Ground-state bootstrap of two coupled Kerr oscillators with three-photon driving

Bosonic modes a and b have, with no cut-off on the number of quanta,
  H = a†²a² + 2a†a + 2b†²b² + 0.5(b†³ + b³) + 0.25(a†²b² + b†²a²).
Bound its lowest eigenvalue E₀ on both sides.

Bounds, including derived ones, are rounded outwards (lower ones down, upper ones up). Widths, growth factors and percentages come from the printed numbers, and keep two significant digits.

H conserves a†a − 2b†b modulo 6. Means are taken in a ground state, averaged over all phase rotations that fix H and complex conjugation, so they are real. The equations of motion are
  [a, H] = 2a†a² + 0.5a†b² + 2a
  [b, H] = 0.5b†a² + 4b†b² + 1.5b†²
Stationarity, ⟨[O, H]⟩ = 0, gives
  O = b³: 1.5⟨b†a²b²⟩ + 12⟨b†b⁴⟩ + 4.5⟨b†²b²⟩ + 1.5⟨a²b⟩ + 12⟨b³⟩ + 9⟨b†b⟩ + 3 = 0
  O = b†²a²: 4⟨a†b†²a³⟩ − ⟨a†²b†a²b⟩ − 8⟨b†³a²b⟩ + ⟨a†b†²ab²⟩ − 3⟨b†a²b²⟩ − 0.5⟨a†²a²⟩ + 2⟨b†²a²⟩ + 0.5⟨b†²b²⟩ − 3⟨a²b⟩ = 0
No operator lowers the ground energy, so ⟨O†[H, O]⟩ ≥ 0:
  O = a: −2⟨a†²a²⟩ − 0.5⟨b†²a²⟩ − 2⟨a†a⟩ ≥ 0
  O = a†: 2⟨a†²a²⟩ + 0.5⟨b†²a²⟩ + 6⟨a†a⟩ + 2 ≥ 0
  O = b: −0.5⟨b†²a²⟩ − 4⟨b†²b²⟩ − 1.5⟨b³⟩ ≥ 0
  O = b†: 0.5⟨b†²a²⟩ + 4⟨b†²b²⟩ + 1.5⟨b³⟩ + 8⟨b†b⟩ ≥ 0
  O = a†a: −⟨b†²a²⟩ ≥ 0
  O = a†b: −0.5⟨a†b†²a³⟩ + 2⟨a†²b†a²b⟩ + 0.5⟨b†³a²b⟩ − 4⟨a†b†²ab²⟩ − 1.5⟨a†ab³⟩ − 0.5⟨b†²a²⟩ + 6⟨a†b†ab⟩ − 4⟨b†²b²⟩ − 1.5⟨b³⟩ + 2⟨b†b⟩ ≥ 0

A product of two consecutive integers is nonnegative, so it may be subtracted:
  H − 0.000089(a†a − 1)(a†a − 2) − 0.055(b†b − 1)(b†b − 2) − 0.000094(b†b − 2)(b†b − 3) − 0.0081(a†a + b†b − 1)(a†a + b†b − 2) − 0.000093(a†a + b†b − 2)(a†a + b†b − 3) = 0.991718a†²a² + 0.25(a†²b² + b†²a²) − 0.016386a†b†ab + 1.936713b†²b² + 0.5(b†³ + b³) + 2.01675a†a + 0.126948b†b − 0.1275
This equals −0.266 + Σ v†Gv, where the positive pivots of G's Gaussian elimination show that it is a sum of squares:
  v = (b†b, a†a, 1), G = [0.0033, −0.008743, −0.003726; −0.008743, 0.086, 0.014825; −0.003726, 0.014825, 0.0074], pivots ≈ 0.0033, 0.063, 0.0028
    v†Gv = 0.086a†²a² − 0.017486a†b†ab + 0.0033b†²b² + 0.11565a†a − 0.004152b†b + 0.0074
  v = (b², a², b†), G = [1.933413, 0.25, 0.5; 0.25, 0.905718, 0.044; 0.5, 0.044, 0.13], pivots ≈ 1.9, 0.87, 2.1×10⁻⁴
    v†Gv = 0.905718a†²a² + 0.25(a†²b² + b†²a²) + 1.933413b†²b² + 0.044(a†²b† + a²b) + 0.5(b†³ + b³) + 0.13b†b + 0.13
  v = (a†b†, a), G = [0.0011, −0.044; −0.044, 1.9], pivots ≈ 0.0011, 0.14
    v†Gv = 0.0011a†b†ab − 0.044(a†²b† + a²b) + 1.9011a†a + 0.0011b†b + 0.0011
So E₀ ≥ −0.266. With squares only, the optimum has ⟨(b†b − 1)(b†b − 2)⟩ = −0.12, which no whole number of quanta allows. Imposing the sign of such products, near the mean numbers that diagonalization gives for the Kerr modes and their total, closes 57% of its distance from the best upper bound found below.

By themselves, squares O†O with O above degree 2 add nothing, since their leading terms can't cancel. They count in the rows that impose both ⟨O†O⟩ ≥ 0 and ⟨O†[H, O]⟩ ≥ 0, which do not use the products. The table has the least and greatest ⟨H⟩ that the constraints allow, for all O up to a degree, from exactly checked semidefinite duals. The width between them is relative to 0.243, the best upper bound's gain over the best coherent state, whose energy is about −0.013.

constraints | free moments | lower | upper | width | seconds
squares only | 8 | −0.2687 | none | — | 0.05
squares and such products | 8 | −0.2613 | none | — | 0.08
both, degree 2 | 14 | −0.2687 | −0.106 | 0.67 | 0.1
both, degree 3 | 33 | −0.25589 | −0.133 | 0.51 | 0.2
both, degree 4 | 58 | −0.255673361 | −0.240 | 0.064 | 0.9
both, degree 5 | 87 | −0.255673335 | −0.255673333 | 8.2×10⁻⁹ | 5

A trial state with 30 oscillator states a mode gives E₀ ≤ −0.255673334. With constraints left out at degree 4, each bound's distance from the opposite end of the best interval, [−0.255673335, −0.255673334], grows by the factor in brackets:

restriction | lower | upper
O above degree 2 only annihilates | −0.268 (×4.6×10⁵) | −0.130 (×8.0)
O above degree 2 has at most one creation operator | −0.255768 (×3500) | −0.135 (×7.7)
no O above degree 2 mixes modes | −0.25647 (×30000) | −0.133 (×7.8)
⟨O†[H, O]⟩ ≥ 0 only to degree 3, stationarity kept | −0.25567351 (×6.5) | −0.209 (×3.0)
⟨O†O⟩ only to degree 3 | −0.255712 (×1400) | −0.134 (×7.8)

With ⟨H⟩ at most the trial state's energy, the constraints bound other means, beside uncertified values.

mean of | certified at degree 4 | an optimum with squares only
a†a | [0.0003501, 0.0003516] | 0.0010
b†b | [1.03300, 1.03301] | 1.13
a†²a² | [0.0003563, 0.0003566] | 0.0010
a†b†ab | [0.0007118, 0.0007127] | 0.0022

The best coherent state, rounded to a = 0 and b = −0.4, gives E₀ ≤ −0.012. On the Fock states |0, 1⟩, |0, 4⟩, |2, 2⟩,
  H = [0, √6, 0; √6, 24, 0.5√6; 0, 0.5√6, 10],
and the vector (1, −0.1, 0.01) gives E₀ ≤ −0.2488. The covariance of a†a and b†b is positive, in [0.0003485, 0.0003511].